Blume–Capel model on the star lattice, with J₁, J₂ and D

The infinite star lattice has sites (0,−5), (−5,0), (5,0), (3,1), (1,3), (0,5), repeated with periods (4,4) and (−4,8), with metric R² = x² + xy + y². Each site has a spin S = 0 or ±1, and H = Σ J SᵢSⱼ + Σ D Sᵢ², counting each pair once, with couplings labelled by symmetry class.

class | R² | example | pairs per site
1 | 3 | (5,0) to (3,1) | 1
2 | 4 | (3,1) to (1,3) | 1/2

Bound the ground-state energy per site, E₀, for (J₁, J₂, D) = (2, 1, 1), (3, −1, 2), (4, −3, 1) and (4, 3, 1).

With spatial averages Q = ⟨S²⟩ and C = ⟨SᵢSⱼ⟩, the energy per site is E = J₁C₁ + (1/2)J₂C₂ + DQ. An inequality that holds in every state of a small cluster can be averaged over all the cluster's symmetry images. That makes it a linear constraint on these moments in any configuration, periodic or not. Below, a, b, c, … are the values on a cluster's sites, in order, and brackets give the classes of their pairs. Each step adds a constraint that the last optimum violates, and minimizes E again. The steps were picked from a wider search, with the final certificate known.

For (2, 1, 1), E = Q + 2C₁ + (1/2)C₂. Term by term, E ≥ −5/2 at the moments (Q, C₁, C₂) = (0, −1, −1).
On the pair a (5,0), b (3,1) [in class 1], a² + b² + 2ab ≥ 0 in all 3² states, so L₁ = Q + C₁ ≥ 0. It was −1 at the last optimum; now linear programming gives E ≥ −3/2 at (1, −1, −1).
On the equilateral triangle a (4,−1), b (5,0), c (3,1) [all pairs in class 1], a² + b² + c² + 2ab + 2ac + 2bc ≥ 0 in all 3³ states, so L₂ = Q + 2C₁ ≥ 0. It was −1; now E ≥ −1/2 at (0, 0, −1).
On (3,1), (1,3) [in class 2], a² + b² + 2ab ≥ 0 in all 3² states, so L₃ = Q + C₂ ≥ 0. It was −1, but (1, −1/2, −1) still reaches −1/2.
On the sites of L₂, ab + ac + bc ≥ −1 in all 3³ states, so L₄ = 1 + 3C₁ ≥ 0. It was −1/2; now E ≥ −1/3 at (2/3, −1/3, −2/3).
The certificate is E + 1/3 = (1/2)L₂ + (1/2)L₃ + (1/3)L₄, in which no term is negative. From above, a search of periodic cells suggests S = −1 where x ≡ 1 mod 4; S = +1 for 3; otherwise S = 0 (6-site cell). Per cell SᵢSⱼ sums to −2 over 6 and −2 over 3 pairs, which matches the optimum, so E₀ = −1/3.
Relative to the ordering energy (a uniformly random configuration’s energy minus this one’s), 2/3 + 1/3 = 1, the gap went 217%, 117%, 17%, 17%, 0, and dropping one constraint reopens it to 17% (L₂), 17% (L₃) or 17% (L₄). For general couplings the multipliers are (2D − J₂)/2 on L₂, J₂/2 on L₃ and (J₁ + J₂ − 2D)/3 on L₄. Varying J₂ alone, the proof holds for 0 ≤ J₂ ≤ 2. Below 0 the structure is beaten by S = −1 where 4x − y ≡ 5, 7 mod 12; S = +1 for 4, 8; otherwise S = 0 (6-site cell), with moments (2/3, −1/3, 2/3). Above 2 it is beaten by S = −1 where x + 2y ≡ 1, 2 mod 6; otherwise S = +1 (6-site cell), with moments (1, −1/3, −1).

For (3, −1, 2), E = 2Q + 3C₁ − (1/2)C₂. With L₁ to L₄, E ≥ −1/2 at (0, 0, 1).
On the sites of L₃, the integer N = a−b has ⟨N⟩ = 0 and ⟨N²⟩ = 2Q − 2C₂, so N(N−1) ≥ 0 gives L₅ = Q − C₂ ≥ 0. It was −1; now E ≥ 0 at (0, 0, 0).
The certificate is E = (3/2)L₂ + (1/2)L₅. Take S = −1 where 4x − y ≡ 5, 7 mod 12; S = +1 for 4, 8; otherwise S = 0 (6-site cell). Per cell SᵢSⱼ sums to −2 over 6 and 2 over 3 pairs, and the moments are (2/3, −1/3, 2/3), so E₀ = 0.
Relative to the ordering energy, 4/3, the gap went 38%, 0, and dropping one constraint reopens it to 38% (L₂) or 38% (L₅).

For (4, −3, 1), E = Q + 4C₁ − (3/2)C₂. With L₁ to L₅, E ≥ −11/6 at (1, −1/3, 1).
The certificate is E + 11/6 = (4/3)L₄ + L₅ + (1/2)(1 − C₂). Take S = −1 where x ≡ 0 mod 2; otherwise S = +1 (6-site cell). Per cell SᵢSⱼ sums to −2 over 6 and 3 over 3 pairs, which matches the optimum, so E₀ = −11/6.
Relative to the ordering energy, 2/3 + 11/6 = 5/2, dropping one constraint reopens the gap to 27% (L₄) or 13% (L₅). As Q = 1 + L₅ − (1 − C₂), and Q ≤ 1 always, any configuration within ε of E₀ has 1 − 2ε ≤ Q ≤ 1.

For (4, 3, 1), E = Q + 4C₁ + (3/2)C₂. With L₁ to L₅, E ≥ −11/6 at (1, −1/3, −1).
The certificate is E + 11/6 = L₃ + (4/3)L₄ + (1/2)(1 + C₂). Take S = −1 where x + 2y ≡ 1, 2 mod 6; otherwise S = +1 (6-site cell). Per cell SᵢSⱼ sums to −2 over 6 and −3 over 3 pairs, which matches the optimum, so E₀ = −11/6.
Relative to the ordering energy, 2/3 + 11/6 = 5/2, dropping one constraint reopens the gap to 13% (L₃) or 27% (L₄). For general couplings the multipliers are D on L₃, J₁/3 on L₄ and (J₂ − 2D)/2 on (1 + C₂). Varying D alone, the proof holds for 0 ≤ D ≤ 3/2. Above 3/2 the structure is beaten by S = −1 where x ≡ 1 mod 4; S = +1 for 3; otherwise S = 0 (6-site cell), with moments (2/3, −1/3, −2/3).

The searches whose results were kept took 0.1 s.